Bazley's matrices for the lowest Pᵒ state of two particles of masses 3 and 1 around a charge 6

In the continuum, with a fixed nucleus, in units of 1/6 bohr and 36 hartree,
H = p₁²/6 + p₂²/2 − 1/r₁ − 1/r₂ + 1/(6r₁₂).
Bound E, the bottom of the spectrum with L = 1 and odd parity.

Final and intermediate bounds are rounded outwards (lower ones down, upper ones up), with their coefficients rounded in the safe direction. Gaps come from the printed bounds.

1. No repulsion. The lowest Pᵒ levels Eₖ are −13/8 (1s2p), −14/9 (1s3p), −49/32 (1s4p) and −38/25 (1s5p), with the continuum at −3/2, so E ≥ −1.625. The radial functions, before normalizing, are
1s of particle 1: e^(−3r); 2p of particle 2: r·e^(−r/2); 3p of particle 2: (6r − r²)e^(−r/3); 4p of particle 2: (80r − 20r² + r³)e^(−r/4).

2. The matrix B of r₁₂. With x < y the two radii, r₁₂'s Legendre series contains (x²/(3y) + y)P₀. Call the radial integrals Dₖ. For example, particle 1's 1s cloud, spherically averaged, lies at a mean distance r + 1/(9r) − (1/(9r) + 1/6)e^(−6r) from a point at radius r.
B₁₁ = D₀ ≈ 5.02776
B₁₂ = D₀ ≈ −1.76266
B₂₂ = D₀ ≈ 12.5123
B₁₃ = D₀ ≈ −0.736475
B₂₃ = D₀ ≈ −3.75748
B₃₃ = D₀ ≈ 23.0069

3. Projecting the repulsion. On any span of these states, 1/(6r₁₂) ≥ B⁻¹/6 by Cauchy–Schwarz, while states outside it keep at least the next bare level. With 1s2p alone, B₁₁ ≤ 5.0278 gives E ≥ min(−13/8 + 1/(6·5.0278), −14/9) ≥ −1.59186.
For more states, let M = 6B + diag(1/(Eₖ − e)). By Sylvester's law of inertia, the projected operator has as many levels below e as there are Eₖ < e, less the number of M's negative pivots. Each M below comes from the rounded B, and its pivots have the same signs with the exact B.
With 1s3p added, at e = −1.59063, above one bare level, M ≈ [1.07142, −10.57596; −10.57596, 103.5846] has pivots 1.07, −0.81. So E ≥ −1.59063.
With 1s4p added, at e = −1.59027, above one bare level, M ≈ [1.37301, −10.57596, −4.418850; −10.57596, 103.8803, −22.54488; −4.418850, −22.54488, 154.9848] has pivots 1.37, 22.4, −2.06. So E ≥ −1.59027.
Likewise, at e = −1.54050, above two bare levels, M ≈ [18.33224, −10.57596, −4.418850; −10.57596, 8.6531, −22.54488; −4.418850, −22.54488, 246.1495] has pivots 18.3, 2.55, −1.69, so the second Pᵒ level is at least −1.54050.

4. A trial state. Couple the orbitals e^(−7r) (s) and r·e^(−r) (p), which have ⟨p²⟩ = 49 and 1, and ⟨1/r⟩ = 7 and 1/2.
The first has the potential 1/r − (1/r + 7)e^(−14r), which over the second's radial density (4r⁴/3)e^(−2r) gives F⁰ ≈ 1/2 − 0.000122 − 0.000214 = 0.499664.
Multiplying the exponents by t gives ⟨H⟩ ≤ 8.666667t² − 7.416722t, whose minimum at t ≈ 0.4279 proves E ≤ −1.58676.

Result: −1.59027 ≤ E ≤ −1.58676. Relative to the trial energy's rise above step 1, 0.03824, the gaps are 13.3% (one state), 10.1% (two states) and 9.2% (three states). Removing the outer particle within this sector takes between 3.12 and 3.25 hartrees.

Second case. With a fixed nucleus, in units of 1/10 bohr and 100 hartree,
H = p₁²/6 + p₂²/2 − 1/r₁ − 1/r₂ + 1/(10r₁₂).

1. No repulsion. As in the last case.

2. The matrix B of r₁₂. As in the last case.

3. Projecting the repulsion. On any span of these states, 1/(10r₁₂) ≥ B⁻¹/10 by Cauchy–Schwarz, while states outside it keep at least the next bare level. With 1s2p alone, B₁₁ ≤ 5.0278 gives E ≥ min(−13/8 + 1/(10·5.0278), −14/9) ≥ −1.60512.
For more states, let M = 10B + diag(1/(Eₖ − e)).
With 1s3p added, at e = −1.60424, above one bare level, M ≈ [2.10804, −17.62660; −17.62660, 145.6634] has pivots 2.11, −1.72. So E ≥ −1.60424.
With 1s4p added, at e = −1.60397, above one bare level, M ≈ [2.72648, −17.62660, −7.364750; −17.62660, 145.7780, −37.57480; −7.364750, −37.57480, 243.8204] has pivots 2.73, 31.8, −4.12. So E ≥ −1.60397.
Likewise, at e = −1.54656, above two bare levels, M ≈ [37.52900, −17.62660, −7.364750; −17.62660, 13.9570, −37.57480; −7.364750, −37.57480, 295.3858] has pivots 37.5, 5.68, −2.60, so the second Pᵒ level is at least −1.54656.

4. A trial state. Couple the orbitals e^(−20r) (s) and r·e^(−3r) (p), which have ⟨p²⟩ = 400 and 9, and ⟨1/r⟩ = 20 and 3/2.
The first has the potential 1/r − (1/r + 20)e^(−40r), which over the second's radial density 324r⁴e^(−6r) gives F⁰ ≈ 3/2 − 0.00043 − 0.00076 = 1.49881.
Multiplying the exponents by t gives ⟨H⟩ ≤ 71.16667t² − 21.35011t, whose minimum at t ≈ 0.1500 proves E ≤ −1.60126.

Result: −1.60397 ≤ E ≤ −1.60126. Relative to the trial energy's rise above step 1, 0.02374, the gaps are 16.3% (one state), 12.6% (two states) and 11.4% (three states). Removing the outer particle within this sector takes between 10.12 and 10.40 hartrees.

Third case. With a fixed nucleus, in units of 1/20 bohr and 400 hartree,
H = p₁²/6 + p₂²/2 − 1/r₁ − 1/r₂ + 1/(20r₁₂).

1. No repulsion. As in the last case.

2. The matrix B of r₁₂. As in the last case.

3. Projecting the repulsion. On any span of these states, 1/(20r₁₂) ≥ B⁻¹/20 by Cauchy–Schwarz, while states outside it keep at least the next bare level. With 1s2p alone, B₁₁ ≤ 5.0278 gives E ≥ min(−13/8 + 1/(20·5.0278), −14/9) ≥ −1.615056.
For more states, let M = 20B + diag(1/(Eₖ − e)).
With 1s3p added, at e = −1.614574, above one bare level, M ≈ [4.64114, −35.25320; −35.25320, 267.1899] has pivots 4.64, −0.59. So E ≥ −1.614574.
With 1s4p added, at e = −1.614425, above one bare level, M ≈ [5.99255, −35.25320, −14.729500; −35.25320, 267.2327, −75.14960; −14.729500, −75.14960, 472.1608] has pivots 5.99, 59.8, −1.51. So E ≥ −1.614425.
Likewise, at e = −1.551072, above two bare levels, M ≈ [87.02853, −35.25320, −14.729500; −35.25320, 27.2087, −75.14960; −14.729500, −75.14960, 510.5870] has pivots 87.0, 12.9, −0.85, so the second Pᵒ level is at least −1.551072.

4. A trial state. Couple the orbitals e^(−19r) (s) and r·e^(−3r) (p), which have ⟨p²⟩ = 361 and 9, and ⟨1/r⟩ = 19 and 3/2.
The first has the potential 1/r − (1/r + 19)e^(−38r), which over the second's radial density 324r⁴e^(−6r) gives F⁰ ≈ 3/2 − 0.000519 − 0.000896 ≈ 1.49859.
Multiplying the exponents by t gives ⟨H⟩ ≤ 64.66667t² − 20.42507t, whose minimum at t ≈ 0.1579 proves E ≤ −1.612822.

Result: −1.614425 ≤ E ≤ −1.612822. Relative to the trial energy's rise above step 1, 0.012178, the gaps are 18.3% (one state), 14.4% (two states) and 13.2% (three states). Removing the outer particle within this sector takes between 45.12 and 45.77 hartrees.